Delsarte–Yudin and Cohn–Woo three-point bounds for 44 particles on the sphere S⁷ with the long-range repulsion −√r

N = 44 classical particles lie on the unit sphere in ℝ⁸, and r is the chord between two. The energy E sums −√r over all 946 pairs, and E₀ is its minimum.

Bounds are rounded outwards (lower ones down, upper ones up). The percentages that pairs and triples leave or close come from the printed bounds.

With t = x·y = 1 − r²/2, a pair has f(t) = −(2 − 2t)^(1/4). The zonal polynomials of S⁷ are P₁ = t, P₂ = (8t² − 1)/7, P₃ = (10t³ − 3t)/7, P₄ = (40t⁴ − 20t² + 1)/21, … By the addition theorem, each structure factor S_k = 1 + (1/22) Σ_pairs P_k(t) is a sum of squares. For h = Σ c_k P_k,
E = 968 c₀ − 22 h(1) + Σ_pairs (f − h) + 22 Σ_(k≥1) c_k S_k,
so E₀ ≥ 968 c₀ − 22 h(1) if h ≤ f and c₁, c₂, … ≥ 0.

Where should h touch f? The uniform moments are ⟨t^j⟩ = 0, 1/8, 0, 3/80, … If S₁ to S_m vanished, a particle's 43 partners would have Σ t^j = 44⟨t^j⟩ − 1 = −1, 9/2, −1, 13/20, … up to j = m. Rule m, the Gauss or Radau quadrature for these sums, puts w partners at each root t of a polynomial. As f's derivatives are nonnegative, its Hermite interpolant there is an h ≤ f. Each has c_k ≥ 0, and proves E₀ ≥ 22 Σ w f. The last column is the rule's own 1 + Σ w P_(m+1)(t), which no real configuration can make negative. All entries are calculated from the unrounded t and w.
m | polynomial | t (w) | f(t) | lower bound | S_(m+1)
1 | 43t + 1 | −0.023 (43) | −1.196 | −1131.5 | −5.1
2 | (t + 1)(12t − 1) | −1 (4.23), 1/12 (38.77) | −1.414, −1.164 | −1124.11 | −4.6
3 | 10t² + 2t − 1 | −0.432 (16.53), 0.232 (26.47) | −1.301, −1.113 | −1121.4052 | 0
The rule for m = 4 is the same. Rule 3 has S₅ = 2.1, S₆ = 1.6, S₇ = 0.33, S₈ = 0.75, S₉ = 1.3, and nothing negative up to k = 16, so by duality those degrees add nothing.

For an explicit h of degree 3, round the nodes to −0.4, −0.4, 0.2, 0.2 (doubled where h is tangent). Calculated unrounded and shown to 6 decimals, f's divided differences are
order 0: −1.293569, −1.293569, −1.124683, −1.124683
order 1: 0.230994, 0.281477, 0.351463
order 2: 0.084137, 0.116644
order 3: 0.054178
h = −1.293569 + 0.230994(t + 0.4) + 0.084137(t + 0.4)² + 0.054178(t + 0.4)²(t − 0.2)
= −1.189443 + 0.298304t + 0.116644t² + 0.054178t³
= −1.174862 + 0.314558 P₁ + 0.102064 P₂ + 0.037925 P₃.
Here f − h = (t + 0.4)²(t − 0.2)² f⁽⁴⁾(ξ)/24 ≥ 0, h(1) = −0.72032 and E₀ ≥ −1121.42.

Could real particles follow rule 3? Call its shells A, B. The polynomials ℓ_a = Σ ℓ_ak P_k that are 1 on shell a and 0 on the others are 0.3492 − 1.5076 P₁, 0.6508 + 1.5076 P₁. Sums of their products would be uniform averages, so a pair in shell c, at t, would carry 44 Σ ℓ_ak ℓ_bk P_k(t)/n_k − ℓ_a(1)δ_bc − ℓ_b(1)δ_ac triangles with the other sides a and b, where n_k = 1, 8 counts harmonics. The table uses the unrounded t and ℓ.
ab on c | Gram determinant | count
AA on A | 0.28 | 2.288
AB on A | 0.66 | 13.237
BB on A | 0.66 | 13.237
AA on B | 0.66 | 8.263
AB on B | 0.66 | 8.263
BB on B | 0.864 | 17.212
The counts aren't all integers. About one particle, each of its B partners would see others at azimuthal cosines −0.513 (×8.263), 0.188 (×17.212), so (from the unrounded values) their structure factors on S⁶ would start 0, 0, 0, 0.69, 2.12, 1.1.

For three distinct particles x, y, z let u = x·y, v = x·z, p = y·z − uv and q = (1 − u²)(1 − v²). The zonal polynomials of the azimuths about x become Q₀ = 1, Q₁ = p, Q₂ = (7p² − q)/6, Q₃ = (3p³ − pq)/2, Q₄ = (33p⁴ − 18p²q + q²)/16, Q₅ = (143p⁵ − 110p³q + 15pq²)/48, … Averaged over triples, M_k[i, j] = 42⟨u^i v^j Q_k⟩ + ⟨u^(i+j) (1 − u²)^k⟩ is positive semidefinite, by the same addition theorem, and the Gram determinant requires q ≥ p². A semidefinite program adds this up to total degree D, and interval arithmetic verifies its bound.
D | moments | nearest shells t (w) with w > 0.06, uncertified | lower bound | seconds
6 | 22 | −0.43 (16.5), 0.23 (26.5) | no gain | 0.2
8 | 40 | −0.43 (16.5), 0.23 (26.5) | no gain | 0.6
10 | 66 | −0.43 (16.5), 0.23 (26.5) | no gain | 1.1
12 | 101 | −0.43 (16.5), 0.23 (26.5) | no gain | 2.5

The best of 1000 numerical descents has, numerically, 8 kinds of site, with t from −0.538 to 0.390. Its verified energy gives −1121.4052 ≤ E₀ ≤ −1121.3062. Random positions average −1109.57, so the correlation energy (the amount that the upper bound saves) is 11.74. Pairs alone leave 0.84% of the correlation energy. Triples close 0% of that at D = 6, 0% at D = 8, 0% at D = 10 and 0% at D = 12, leaving 0.84%.